The order of the low levels of Be₃¹⁰⁺ (equilateral triangle, R = 1.25 bohr)

Two electrons move in the continuum around fixed nuclei: Be(1), Be(2) and Be(3) form an equilateral triangle of side R, where R = 1.25. In atomic units Ĥ = h₁ + h₂ + 1/r₁₂, with h = −∇²/2 − 4/r_Be(1) − 4/r_Be(2) − 4/r_Be(3). Energies omit the nuclear repulsion, 3·16/1.25 = 38.4. The point group is D3h, with Be(1) at (0.72, 0, 0), Be(2) at (−0.36, 0.63, 0) and Be(3) at (−0.36, −0.63, 0). Levels are numbered 1¹A₁′, 2¹A₁′, … in each sector. How much of their order can be proved?

Bounds are rounded outwards (lower ones down, upper ones up). Gaps come from the printed numbers.

The states of h below −3.41 are counted by the eigenvalues above 1 of its Birman–Schwinger kernel. Expanding that in 1950 Sturmians, with a bound on the rest, shows that eigenvalue number 29 is at most 0.973, so there are only 28: 6×a₁′ + 6×e′ + 3×a₂″ + 3×e″ + a₂′. Gaussian orbitals |i⟩ approximate those, and 3×a₁′ + a₂′ + 3×e′ + e″ more allow for correlation. Bounds on their residuals prove h ≥ Σ eᵢ|i⟩⟨i| − 3.41(1 − P), where P projects on all 40. These are the main ones used below, with their radius about the centre of charge and their e:

orbital | √⟨r²⟩ | e
1a₁′ | 0.741 | −15.279
1e′ | 0.814 | −14.068
1a₂″ | 0.972 | −8.540
2a₁′ | 0.882 | −8.184
2e′ | 1.1 | −7.710
3a₁′ | 1.4 | −6.799

Without repulsion a configuration has its bare energy, the sum of its e. A state with an electron outside P is only known to lie above −15.279 − 3.41 = −18.689, a ceiling on every bound from these orbitals. Bazley's projection restores part of the repulsion: by Cauchy–Schwarz, 1/r₁₂ is at least the operator that is (Q r₁₂ Q)⁻¹ on a set Q of configurations and 0 elsewhere, so that replacement lowers every level. Here Q holds all 1600 products, and the true Ĥ in the same space gives upper bounds (21 s). Each gap is relative to the level's distance below the one-electron ion at −15.273.

level | leading configuration (uncertified) | its bare energy | lower | upper | gap
1¹A₁′ | (1a₁′)² 94% | −15.279 − 15.279 = −30.558 | −29.360 | −29.314 | 0.33%
1³E′ | 1a₁′ 1e′ over 99% | −15.279 − 14.068 = −29.347 | −28.487 | −28.467 | 0.15%
1¹E′ | 1a₁′ 1e′ 72% | −15.279 − 14.068 = −29.347 | −27.976 | −27.923 | 0.42%
1³A₂′ | (1e′)² over 99% | −14.068 − 14.068 = −28.136 | −27.314 | −27.294 | 0.17%
2¹E′ | (1e′)² 71% | −14.068 − 14.068 = −28.136 | −26.517 | −26.309 | 1.9%
2¹A₁′ | (1e′)² 93% | −14.068 − 14.068 = −28.136 | −26.272 | −26.056 | 2.0%
1³A₂″ | 1a₁′ 1a₂″ 99% | −15.279 − 8.540 = −23.819 | −22.913 | −22.875 | 0.50%
1¹A₂″ | 1a₁′ 1a₂″ 98% | −15.279 − 8.540 = −23.819 | −22.802 | −22.724 | 1.0%
1³A₁′ | 1a₁′ 2a₁′ 98% | −15.279 − 8.184 = −23.463 | −22.442 | −22.404 | 0.53%
3¹A₁′ | 1a₁′ 2a₁′ 95% | −15.279 − 8.184 = −23.463 | −22.222 | −22.107 | 1.7%
2³E′ | 1a₁′ 2e′ 97% | −15.279 − 7.710 = −22.989 | −22.096 | −22.071 | 0.37%
3¹E′ | 1a₁′ 2e′ 92% | −15.279 − 7.710 = −22.989 | −22.021 | −21.974 | 0.70%
1³E″ | 1e′ 1a₂″ 97% | −14.068 − 8.540 = −22.608 | −21.711 | −21.675 | 0.56%
1¹E″ | 1e′ 1a₂″ 93% | −14.068 − 8.540 = −22.608 | −21.704 | −21.661 | 0.67%
2³A₁′ | 1a₁′ 3a₁′ 92% | −15.279 − 6.799 = −22.078 | −21.355 | −21.337 | 0.30%
4¹A₁′ | 1a₁′ 3a₁′ 89% | −15.279 − 6.799 = −22.078 | −21.308 | −21.282 | 0.43%
3³E′ | 1e′ 2a₁′ 97% | −14.068 − 8.184 = −22.252 | −21.252 | −21.214 | 0.64%
4¹E′ | 1e′ 2a₁′ 76% | −14.068 − 8.184 = −22.252 | −21.104 | −21.017 | 1.5%
3³A₁′ | 1e′ 2e′ 91% | −14.068 − 7.710 = −21.778 | −21.029 | −21.007 | 0.38%

The same calculation puts every other level at −20.901 or above, so exactly 5·1 + 5·2 + 5·3 + 4·6 = 54 states lie lower, counting each level's spin and spatial degeneracy. The proved order is 1¹A₁′ < 1³E′ < 1¹E′ < 1³A₂′ < 2¹E′ < 2¹A₁′ < 1³A₂″ < 1¹A₂″ < 1³A₁′ < 3¹A₁′ < 2³E′ < 3¹E′ < {1³E″, 1¹E″} < 2³A₁′ < 4¹A₁′ < 3³E′ < {4¹E′, 3³A₁′}, with overlapping enclosures in braces. Repulsion puts 4¹A₁′ below 4¹E′, although 1a₁′ 3a₁′ starts 0.174 above 1e′ 2a₁′.

Separate Temple–Lehmann bounds with correlated Gaussians narrow 1¹A₁′ to [−29.316638, −29.316536], 1³E′ to [−28.468279, −28.468161], 1¹E′ to [−27.925872, −27.925795] and 2¹E′ to [−26.32208, −26.32192].

Where one configuration makes up at least half of both a triplet and a singlet of the same symmetry, the best of these enclosures test Hund's rule. The means are those of the pure configuration in each spin:

configuration | levels | ⟨r₁₂⟩ | ⟨1/r₁₂⟩ | singlet − triplet | lower level
1a₁′ 1e′ | 1³E′, 1¹E′ | 1.24, 0.769 | 0.874, 1.94 | [0.542289, 0.542484] | triplet
1a₁′ 1a₂″ | 1³A₂″, 1¹A₂″ | 1.20, 1.09 | 0.961, 1.15 | [0.073, 0.189] | triplet
1a₁′ 2a₁′ | 1³A₁′, 3¹A₁′ | 1.08, 1.02 | 1.08, 1.43 | [0.182, 0.335] | triplet
1a₁′ 2e′ | 2³E′, 3¹E′ | 1.23, 1.19 | 0.956, 1.13 | [0.050, 0.122] | triplet
1e′ 1a₂″ | 1³E″, 1¹E″ | 1.20, 1.19 | 0.965, 1.04 | [−0.029, 0.050] | undecided
1a₁′ 3a₁′ | 2³A₁′, 4¹A₁′ | 1.48, 1.47 | 0.778, 0.874 | [0.029, 0.073] | triplet
1e′ 2a₁′ | 3³E′, 4¹E′ | 1.16, 1.04 | 1.05, 1.35 | [0.110, 0.235] | triplet